Two-photon Rabi model: sixth level of a sector

A doublet (σz = ±1, σ₊ = σ₋† = |↑⟩⟨↓|) couples to an untruncated oscillator a. In units of a's quantum,
H = a†a + 0.25σz + 0.1(a² + a†²)(σ₊ + σ₋).
Enclose the sixth-lowest eigenvalue E among the states that H connects to |0,↓⟩ (no quanta).

Bounds are rounded outwards (lower ones down, upper ones up). Gaps and percentage errors come from the printed numbers.

a²σ₊ annihilates |0,↓⟩, and a†²σ₊ and a†²σ₋ alternately generate |0,↓⟩, |2,↑⟩, |4,↓⟩, |6,↑⟩, |8,↓⟩, …. In this chain d(n) = ⟨n|H|n⟩ and β(n) = ⟨n−1|H|n⟩², counting sites from 0.
|4j,↓⟩: d(2j) = 4j − 0.25, β(2j) = 0.01(4j)(4j−1).
|4j+2,↑⟩: d(2j+1) = (4j+2) + 0.25 = 4j + 2.25, β(2j+1) = 0.01(4j+2)(4j+1).
Thus d = −0.25, 2.25, 3.75, 6.25, 7.75, 10.25, 11.75, 14.25, … and β = 0, 0.02, 0.12, 0.3, 0.56, 0.9, 1.32, 1.82, ….

For any weight q > 0, a link can lower the energy by at most qψ(n)² + (β/q)ψ(n−1)², by a completed square. So H ≥ diag R, with R(n) = d(n) − q(n) − β(n+1)/q(n+1) and q(0) = 0. For the tail, q(2j) = 0.1(4j) and q(2j+1) = 0.2(4j+2) give
R(2j) = 4j − 0.25 − 0.1(4j) − 0.05(4j+1) = 3.4j − 0.3,
R(2j+1) = 4j + 2.25 − 0.2(4j+2) − 0.1(4j+3) = 2.8j + 1.55.
Beyond site 9, R(n) ≥ R(11) = 15.55 ≥ x = 9.822, so there the pivots of H − x, eliminated inwards by p(n) = d(n) − x − β(n+1)/p(n+1), are at least q(n). From q(10) = 2, rounding down:
p(9): 8.428 − 3.8/2 → 6.528
p(8): 5.928 − 3.06/6.528 → 5.459
p(7): 4.428 − 2.4/5.459 → 3.988
p(6): 1.928 − 1.82/3.988 → 1.471
p(5): 0.428 − 1.32/1.471 → −0.47
p(4): −2.072 + 0.9/0.47 → −0.158
p(3): −3.572 + 0.56/0.158 → −0.028
p(2): −6.072 + 0.3/0.028 → 4.642
p(1): −7.572 − 0.12/4.642 → −7.598
p(0): −10.072 + 0.02/7.598 → −10.07
With five negative pivots, Sylvester's law of inertia allows at most five levels below x, so E ≥ 9.822.

Cutting the chain after site 9 can only raise each level (Ritz). At x = 9.824, rounding up:
p(9): 8.426 → 8.426
p(8): 5.926 − 3.06/8.426 → 5.563
p(7): 4.426 − 2.4/5.563 → 3.995
p(6): 1.926 − 1.82/3.995 → 1.471
p(5): 0.426 − 1.32/1.471 → −0.471
p(4): −2.074 + 0.9/0.471 → −0.163
p(3): −3.574 + 0.56/0.163 → −0.138
p(2): −6.074 + 0.3/0.138 → −3.9
p(1): −7.574 + 0.12/3.9 → −7.543
p(0): −10.074 + 0.02/7.543 → −10.071
Six are negative, so E < 9.824.

Likewise, with more digits and enough sites to converge, for levels 1 to 7:
level | uncoupled | lower | upper
1 | −0.25 | −0.2581 | −0.2580
2 | 2.25 | 2.1780 | 2.1781
3 | 3.75 | 3.7075 | 3.7076
4 | 6.25 | 6.0138 | 6.0139
5 | 7.75 | 7.7321 | 7.7322
6 | 10.25 | 9.8230 | 9.8231
7 | 11.75 | 11.7641 | 11.7642
Levels 2 and 3 stay at least 1.52 apart.

Levels 5 to 7 have the mean spacing D ≈ 2.02. Each row is a separate certificate, whose pivots keep more digits than the worked ones.
last site kept | lower (pivots) | upper (chain cut there) | gap/D | time
5 | 9.66 | 10.59 | 0.46 | 3 ms
6 | 9.75 | 9.96 | 0.10 | 3 ms
7 | 9.770 | 9.837 | 0.033 | 3 ms
9 | 9.82278 | 9.82309 | 1.5e-4 | 3 ms
10 | 9.8230293 | 9.8230354 | 3.0e-6 | 3 ms
12 | 9.8230332736 | 9.8230332806 | 3.5e-9 | 3 ms

The uncertified eigenvector's largest weights are 51% on |10,↑⟩, 31% on |12,↓⟩ and 13% on |8,↓⟩, with ⟨a†a⟩ ≈ 10.5 and ⟨σz⟩ ≈ 0.113. Second-order perturbation theory about site 5 gives 10.25 + 0.9/2.5 − 1.32/1.5 ≈ 9.730, which is too low by 4.6% of D.